The transverse-field Ising model on a pair of 7-rings joined by one bond, at Γ = 1.5

With Pauli matrices on 14 sites, H = C − Γ Σ Xᵢ and C = Σ J ZᵢZⱼ over 15 bonds:
J = 1 on 1–2, 1–7, 1–8, 2–3, 3–4, 4–5, 5–6, 6–7, 8–9, 8–14, 9–10, 10–11, 11–12, 12–13, 13–14
Bound the lowest energy E₀.

Bounds are rounded outwards (lower ones down, upper ones up), and the values g(b) are rounded down before they are summed. Errors come from the printed bounds.

C is least, −11, in 98 configurations, such as {2,4,7,8,10,12} down, which frustrates 5–6, 13–14. So −11 − 14×1.5 = −32 ≤ E₀ ≤ −21, the energy with every X = 1. Give each site half of its bonds' energy, of size at most ½Σ|J|. Xᵢ anticommutes with that, so E₀ ≥ −12×√(1.5² + 1²) − 2×√(1.5² + 1.5²) ≥ −25.876.

No off-diagonal element is positive, so E₀ ≥ min Hψ/ψ over configurations, for any ψ > 0 (Barta). Take ψ = r^(C/2) with r = 0.744. If flipping site i raises C by 2bᵢ, then Hψ/ψ = Σ g(bᵢ) with g(b) = −b/2 − 1.5×0.744ᵇ, which is at least −2.118 at b = 3, −1.831 at 2, −1.616 at 1, −1.5 at 0, −1.517 at −1, −1.71 at −2, −2.143 at −3. The worst configuration at each value of C:
C | configurations | down spins of the worst | Hψ/ψ
−11 | 98 | {2,4,7,8,10,12} | 2g(3) + 8g(2) + 4g(0) ≥ −24.884
−9 | 98 | {2,4,6,9,11,13} | 10g(2) + 2g(0) + 2g(−1) ≥ −24.344
−7 | 980 | {2,4,7,8,10} | 2g(3) + 6g(2) + 4g(0) + 2g(−2) ≥ −24.642
−5 | 980 | {2,4,6,10,12} | 8g(2) + 3g(0) + g(−1) + g(−2) + g(−3) ≥ −24.518
−3 | 3038 | {2,4,7,8} | 2g(3) + 4g(2) + 4g(0) + 4g(−2) ≥ −24.4
−1 | 3038 | {3,5,10,12} | 6g(2) + 4g(0) + 2g(−2) + 2g(−3) ≥ −24.692
1 | 2968 | {1,3,5} | g(3) + 4g(2) + 2g(0) + g(−1) + 6g(−2) ≥ −24.219
3 | 2968 | {2,4,6} | 5g(2) + g(0) + g(−1) + 6g(−2) + g(−3) ≥ −24.575
5 | 1022 | {1,3} | g(3) + 2g(2) + 2g(0) + g(−1) + 8g(−2) ≥ −23.977
7 | 1022 | {3,5} | 3g(2) + 2g(0) + 7g(−2) + 2g(−3) ≥ −24.749
9 | 84 | {1} | g(3) + 2g(0) + g(−1) + 10g(−2) ≥ −23.735
11 | 84 | {3} | g(2) + 2g(0) + 9g(−2) + 2g(−3) ≥ −24.507
13 | 2 | {1…7} | 2g(−1) + 12g(−2) ≥ −23.554
15 | 2 | {} | 12g(−2) + 2g(−3) ≥ −24.806
So Barta's bound is E₀ ≥ −24.884.

The eigenvector certifies −23.58239 ≤ E₀ ≤ −23.58238. It has mean X ≈ 0.87, and weight ≈ 0.15 on the 98 minima of C. Optimized Barta and Rayleigh bounds, with sizes counted after symmetry, and errors from that upper end relative to the 2.58238 that it gains below −21:
  log ψ ∝ C (1 parameter): −24.866 (50%) and −23.505 (3.0%)
  a weight per bond (5 parameters): −24.820 (48%) and −23.506 (3.0%)
  + ZᵢZⱼ at distance 2 (10 parameters, 0.2 s): −23.951 (14%) and −23.5753 (0.27%)
  + all ZᵢZⱼ (22 parameters, 0.3 s): −23.751 (6.5%) and −23.5810 (0.053%)
  + any function of each bᵢ (23 parameters, 0.3 s): −23.701 (4.6%) and −23.5816 (0.030%)
Minimizing ⟨H⟩ subject only to ⟨O†O⟩ ≥ 0 needs no enumeration. It gives −23.793 (8.2%; 70 moments) with O spanned by 1 and single Paulis, −23.793 (8.2%; 128 moments) with bond ZZ too and −23.596 (0.53%; 664 moments, 0.8 s) with all bond strings.

The two simple lower bounds at other fields, each retuned, with wC shared out among the sites and the rest bounded by C's minimum:
Γ | w | anticommutation ≥ | r | Barta ≥ | E₀ ≤
0.25 | 0.25 | −13.40 | 0.412 | −12.38 | −12.12
1 | 1 | −20.58 | 0.664 | −19.12 | −17.90
3 | 1 | −44.66 | 0.8528 | −44.18 | −43.26
10 | 1 | −140.83 | 0.9517 | −140.70 | −140.37